Shooting with a truncated series for a quartic-plus-sextic potential on the line

(a) A particle on the line has H = −d²/dx² + V with V = x⁶/4 − x⁴/4 (ħ²/2m = 1). E₀ is its lowest energy among odd states. Enclose E₀ with a few terms of a Taylor series.
(b) As in (a), with V = x⁶/2 − x⁴/4.
(c) As in (a), with V = x⁶ − x⁴/4.

(a) Writing ψ = xf(|x|) makes f a radial function in 3 dimensions, with ∇²f = f″ + 2f′/x and weight x². Below, x stands for |x|.

Solve (H − E)Pφ = 0 by a series P = Σcₙxⁿ with c₀ = 1, and cut it off, leaving (H − E)Pφ = Rφ. If P > 0 and R ≥ 0, Barta's inequality gives E₀ ≥ E. If R ≤ 0 up to a first zero of P, then Pφ cut off there is a trial state, and E₀ ≤ E.

With E = 9/4 and φ = e^(−x²), n(n + 1)cₙ = (4n − 17/4)cₙ₋₂ − 4cₙ₋₄ − (1/4)cₙ₋₆ + (1/4)cₙ₋₈. So c₂ = (15/4)/6 = 5/8 and c₄ = (235/32 − 4)/20 = 107/640. Stopping there,
  P = 107x⁴/640 + 5x²/8 + 1 > 0
  R = 107x¹⁰/2560 + 293x⁸/2560 − 23x⁶/40 + 1413x⁴/2560 = x⁴(x² − 3/2)²(107x²/2560 + 307/1280) + 517x⁶/10240 + 63x⁴/5120 ≥ 0
so E₀ ≥ 9/4 = 2.25.

With E = 7/2 and φ = e^(−x²/2), n(n + 1)cₙ = (2n − 9/2)cₙ₋₂ − cₙ₋₄ − (1/4)cₙ₋₆ + (1/4)cₙ₋₈. So c₂ = (−1/2)/6 = −1/12 and c₄ = (−7/24 − 1)/20 = −31/480. Stopping there,
  P(2) = 1 − 1/3 − 31/30 < 0
  −R = 31x¹⁰/1920 + 3x⁸/640 − 161x⁶/480 + 125x⁴/192 = (31/1920)x⁶(x² − 3)² + (13/128)x⁴(x² − 71/30)² + 9467x⁴/115200 ≥ 0 up to x = 2
so E₀ ≤ 7/2 = 3.5.

With E = 3 and φ = e^(−x²), n(n + 1)cₙ = (4n − 5)cₙ₋₂ − 4cₙ₋₄ − (1/4)cₙ₋₆ + (1/4)cₙ₋₈. So c₂ = 3/6 = 1/2, c₄ = (11/2 − 4)/20 = 3/40, c₆ = (57/40 − 2 − 1/4)/42 = −11/560 and c₈ = (−297/560 − 3/10 − 1/8 + 1/4)/72 = −79/8064. Stopping there,
  P(3) = 1 + 9/2 + 243/40 − 8019/560 − 57591/896 < 0
  −R = 79x¹⁴/32256 + 397x¹²/161280 − 181x¹⁰/2880 + 6373x⁸/40320 = x⁸(x² − 3)²(79x²/32256 + 2767/161280) + 2911x¹⁰/161280 + 589x⁸/161280 ≥ 0 up to x = 3
so E₀ ≤ 3.

So 2.25 ≤ E₀ ≤ 3.00, a gap of 28% of the height above the bottom of the well (2.68). Numerically (uncertified) E₀ ≈ 2.639. On the same scale the lower bound misses it by 15%, and the upper bounds 3.50 and 3.00 by 32% and 13%.

(b) With E = 5/2 and φ = e^(−x²), n(n + 1)cₙ = (4n − 9/2)cₙ₋₂ − 4cₙ₋₄ − (1/4)cₙ₋₆ + (1/2)cₙ₋₈. So c₂ = (7/2)/6 = 7/12 and c₄ = (161/24 − 4)/20 = 13/96. Stopping there,
  P = 13x⁴/96 + 7x²/12 + 1 > 0
  R = 13x¹⁰/192 + 33x⁸/128 − 3x⁶/16 + 11x⁴/192 = (27/176)x⁴(x² − 11/18)² + 13x¹⁰/192 + 147x⁸/1408 ≥ 0
so E₀ ≥ 5/2 = 2.5.

With E = 3 and φ = e^(−x²/2), n(n + 1)cₙ = (2n − 4)cₙ₋₂ − cₙ₋₄ − (1/4)cₙ₋₆ + (1/2)cₙ₋₈. So c₂ = 0/6 = 0, c₄ = (−1)/20 = −1/20, c₆ = (−2/5 − 1/4)/42 = −13/840 and c₈ = (−13/70 + 1/20 + 1/2)/72 = 17/3360. Stopping there,
  P = 17x⁸/3360 − 13x⁶/840 − x⁴/20 + 1 = (x² − 4)²(17x⁴/3360 + x²/40 + 1/16) + 11x⁴/1680 + x²/10 > 0
  R = 17x¹⁴/6720 − 121x¹²/13440 − 11x¹⁰/420 + 61x⁸/560 = x⁸(x² − 4)²(17x²/6720 + 509/99456) + (507/82880)x⁸(x² − 82/39)² ≥ 0
so E₀ ≥ 3.

With E = 15/4 and φ = e^(−x²), n(n + 1)cₙ = (4n − 23/4)cₙ₋₂ − 4cₙ₋₄ − (1/4)cₙ₋₆ + (1/2)cₙ₋₈. So c₂ = (9/4)/6 = 3/8, c₄ = (123/32 − 4)/20 = −1/128 and c₆ = (−73/512 − 3/2 − 1/4)/42 = −323/7168. Stopping there,
  P(3) = 1 + 27/8 − 81/128 − 235467/7168 < 0
  −R = 323x¹²/14336 − 211x¹⁰/28672 − 1325x⁸/3584 + 3053x⁶/4096 = x⁶(x² − 5/2)²(323x²/14336 + 3019/28672) + 915x⁸/57344 + 10009x⁶/114688 ≥ 0 up to x = 3
so E₀ ≤ 15/4 = 3.75.

So 3.00 ≤ E₀ ≤ 3.75, a gap of 22% of the height above the bottom of the well (3.37). Numerically (uncertified) E₀ ≈ 3.358. On the same scale the lower bounds 2.50 and 3.00 miss it by 25% and 11%, and the upper by 12%.

(c) With E = 3 and φ = e^(−5x²/4), n(n + 1)cₙ = (5n − 11/2)cₙ₋₂ − (25/4)cₙ₋₄ − (1/4)cₙ₋₆ + cₙ₋₈. So c₂ = (9/2)/6 = 3/4 and c₄ = (87/8 − 25/4)/20 = 37/160. Stopping there,
  P = 37x⁴/160 + 3x²/4 + 1 > 0
  R = 37x¹⁰/160 + 443x⁸/640 − 81x⁶/128 + 233x⁴/320 = x⁴(x² − 1)²(37x²/160 + 233/320) + 273x⁸/640 + 379x⁶/640 ≥ 0
so E₀ ≥ 3.

With E = 9/2 and φ = e^(−5x²/4), n(n + 1)cₙ = (5n − 7)cₙ₋₂ − (25/4)cₙ₋₄ − (1/4)cₙ₋₆ + cₙ₋₈. So c₂ = 3/6 = 1/2, c₄ = (13/2 − 25/4)/20 = 1/80 and c₆ = (23/80 − 25/8 − 1/4)/42 = −247/3360. Stopping there,
  P(2) = 1 + 2 + 1/5 − 494/105 < 0
  −R = 247x¹²/3360 − 83x¹⁰/2688 − 12853x⁸/13440 + 3649x⁶/2240 = (247/3360)x⁸(x² − 2)² + (1179/4480)x⁶(x² − 7/3)² + x⁶(879/4480 − 299x²/13440) ≥ 0 up to x = 2
so E₀ ≤ 9/2 = 4.5.

So 3.00 ≤ E₀ ≤ 4.50, a gap of 36% of the height above the bottom of the well (4.14). Numerically (uncertified) E₀ ≈ 4.138. On the same scale the lower bound misses it by 27%, and the upper by 8.7%.